24 spin-polarized electrons on Haldane's sphere at 2l = 49 with V₁, V₃, V₅ and V₇ repulsion

N = 24 spin-polarized electrons share the 50 orbitals of one Landau level on a sphere, a finite shell with l = 49/2. That is the value 2l = 2 N + 1 of the anti-Pfaffian ν = 1/2 state. With n_m the number of pairs of angular momentum 2l − m (m odd), and Haldane's pseudopotentials V_m as coefficients,
H = n₁ + 0.6 n₃ + 0.4 n₅ + 0.2 n₇.
Bound the ground-state energy E.

Bounds are rounded outwards (lower ones down, upper ones up), and the certificate's constant down. Gaps come from the printed numbers, and the shares of the excess are rounded to sum to 100%.

The 25 numbers n_m ≥ 0 sum to 276. Spread evenly over the pair states they give 46.28, the mean energy of all 1.2×10¹⁴ states. The occupations 11100000000001111111111111000000000000011111111000 of the L_z orbitals give E ≤ 39.70. An unrestricted determinant (2 s) gives E ≤ 39.50. Gaps to the best upper bound are given as shares of the 6.78 gained below that mean.

Minimizing ⟨H⟩ over mean n_m, under conditions that every state obeys, bounds E from below. The rank-k density multipole has the square G_k = 24 + 2 Σ R_k(m) n_m ≥ 0, where the 6j symbol in R_k(m) = 50(−1)^m{49/2 49/2 49−m; 49/2 49/2 k} makes it a polynomial in x = (49 − m)(50 − m)/1249.5 − 1: R₁ = x, R₂ = (2499 x² + 2 x − 833)/1664.
The G_k with k ≤ 2 leave the bound at the trivial 0.
With G₁, …, G₃ alone, the minimum 25.66 has n₁ ≈ 25.66, n₉ ≈ 134.65, n₂₇ ≈ 1.10 and n₂₉ ≈ 114.59, where R₃ ≈ 0.401, −0.395, 0.367, 0.266 and G₁ = G₂ = G₃ = 0. Dually, with rounded multipliers, every V_m ≥ 0.1472 + 0.4611 R₁ + 0.4825 R₂ + 0.3059 R₃, and Σ R_k n_m ≥ −12, so E ≥ 276·0.1472 − 12·1.2495 ≥ 25.63.
With G₁, …, G₄ alone, the minimum 28.38 has n₁ ≈ 28.38, n₉ ≈ 124.33, n₂₅ ≈ 57.37, n₂₇ ≈ 48.98 and n₄₉ ≈ 16.94, where R₄ ≈ 0.123, 0.045, −0.318, −0.405, 1.000 and G₁ = G₂ = G₃ = G₄ = 0. Dually, again with rounded multipliers, every V_m ≥ 0.1606 + 0.4241 R₁ + 0.4832 R₂ + 0.3216 R₃ + 0.1018 R₄, so E ≥ 276·0.1606 − 12·1.3307 ≥ 28.35.
With G₁, …, G₈ alone, the minimum 31.44 has n₁ ≈ 17.13, n₃ ≈ 23.86, n₉ ≈ 93.28, n₁₇ ≈ 20.66, n₁₉ ≈ 42.43, n₃₁ ≈ 51.61, n₃₃ ≈ 22.38 and n₄₉ ≈ 4.66, where R₈ ≈ −0.456, 0.221, −0.272, 0.087, −0.151, 0.273, 0.080, 1.000 and G₁ = G₂ = G₃ = G₄ = G₆ = G₇ = G₈ = 0.
With G₁, …, G₁₀ alone, the minimum 32.06 has n₁ ≈ 13.77, n₃ ≈ 30.49, n₉ ≈ 85.77, n₁₇ ≈ 48.52, n₁₉ ≈ 11.00, n₂₇ ≈ 5.90, n₂₉ ≈ 54.43, n₃₇ ≈ 15.61 and n₃₉ ≈ 10.52, where R₉ ≈ −0.437, 0.329, −0.011, −0.260, −0.186, 0.080, −0.164, 0.238, 0.405 and G₁ = G₂ = G₃ = G₄ = G₆ = G₇ = G₈ = G₉ = 0.
Each row gives the bound, and the multipole that its minimum violates most, both from unrounded n_m.
conditions | E ≥ | gap | worst multipole | time
G_k, k ≤ 2 | 0.00 | 583% | G₃ = −258 | 2 ms
G_k, k ≤ 3 | 25.66 | 204% | G₇ = −108 | 4 ms
G_k, k ≤ 4 | 28.38 | 164% | G₇ = −142 | 4 ms
G_k, k ≤ 5 | 28.38 | 164% | G₇ = −142 | 5 ms
G_k, k ≤ 6 | 28.38 | 164% | G₇ = −142 | 5 ms
G_k, k ≤ 8 | 31.44 | 119% | G₉ = −57 | 9 ms
G_k, k ≤ 10 | 32.06 | 110% | G₁₃ = −61 | 10 ms
G_k, k ≤ 12 | 32.09 | 109% | G₁₃ = −80 | 20 ms
G_k, k ≤ 16 | 33.32 | 91% | G₁₉ = −47 | 40 ms
G_k, k ≤ 20 | 33.80 | 84% | G₃₁ = −27 | 90 ms
G_k, k ≤ 28 | 33.85 | 83% | G₂₉ = −23 | 0.3 s
G_k, k ≤ 49 | 33.93 | 82% | all ≥ 0 | 0.7 s

A rounded certificate for the full linear program subtracts
0.2437 G₁ + 0.2487 G₂ + 0.1502 G₃ + 0.0371 G₄ + 0.0089 G₆ + 0.0335 G₇ + 0.024 G₈ + 0.0396 G₁₂ + 0.0401 G₁₃ + 0.0421 G₁₄ + 0.0085 G₁₅ + 0.0077 G₁₈ + 0.0118 G₁₉ + 0.0003 G₂₀ + 0.0022 G₂₆ + 0.0031 G₂₇ + 0.0011 G₃₁ + 0.005 G₄₀ + 0.0256 G₄₇
from H, leaving the constant −22.39680 and pair energies ≥ 0.20395. So E ≥ 276·0.20395 − 22.39680 ≥ 33.89. The best trial state's excess of 5.61 over that sits, by unrounded values, in G₃ (12%), G₂ (12%), G₁₄ (11%), G₁₂ (10%), G₁₃ (10%) and G₇ (6%), with the other 39% in smaller terms. The unrounded certificate, which isn't printed, proves the stronger 33.93.

For cubic O, O†O + OO† has no three-body part, so it constrains the n_m too. Its positivity for O = a†a†a† (T1: 69 blocks up to 8×8, 0.3 s) gives 34.96 (gap 67%). Adding O = a†a†a (T2: 73 blocks up to 25×25, 1 s) gives 37.38 (gap 31%). In all, 37.38 ≤ E ≤ 39.50, with the lower bound from the run with T2, whose own certificate isn't printed.

The mean n_m for m ≤ 19 at each optimum, and the structure factor from all the unrounded n_m (uncertified):
m | x | spread evenly | linear program | + T1, T2 | best trial
1 | 0.88 | 21.85 | 11.53 | 12.55 | 18.29
3 | 0.73 | 20.95 | 33.82 | 28.79 | 16.28
5 | 0.58 | 20.05 | 2.90 | 11.42 | 17.61
7 | 0.45 | 19.15 | 4.73 | 14.97 | 21.98
9 | 0.31 | 18.25 | 56.92 | 33.10 | 23.18
11 | 0.19 | 17.35 | 17.89 | 20.16 | 21.23
13 | 0.07 | 16.45 | 18.00 | 15.90 | 18.16
15 | −0.05 | 15.55 | 0 | 9.33 | 15.17
17 | −0.15 | 14.64 | 8.54 | 12.93 | 12.71
19 | −0.26 | 13.74 | 19.49 | 15.59 | 10.86
G_k/24 for k = 1, …, 12, linear program: 0, 0, 0, 0, 2.12, 0, 0, 0, 0.83, 4.02, 0.75, 0.
+ T1, T2: 0.01, 0.04, 0.10, 0.27, 1.13, 0.49, 0.38, 0.49, 0.97, 2.15, 0.84, 0.46.
Best trial: 0.04, 0.11, 0.19, 0.29, 1.74, 0.38, 0.43, 0.49, 0.60, 0.58, 0.69, 0.61.

Adding ⟨H⟩ ≤ 39.5 and extremizing each quantity proves that every ground state has 7.06 ≤ ⟨n₁⟩ ≤ 23.79, 7.76 ≤ ⟨n₃⟩ ≤ 36.70, 0.89 ≤ ⟨G₅⟩ ≤ 60.29 and G₁ ≤ 9.52. As L(L + 1) = 624.75 G₁, its angular momentum is L ≤ 76, out of a possible 312.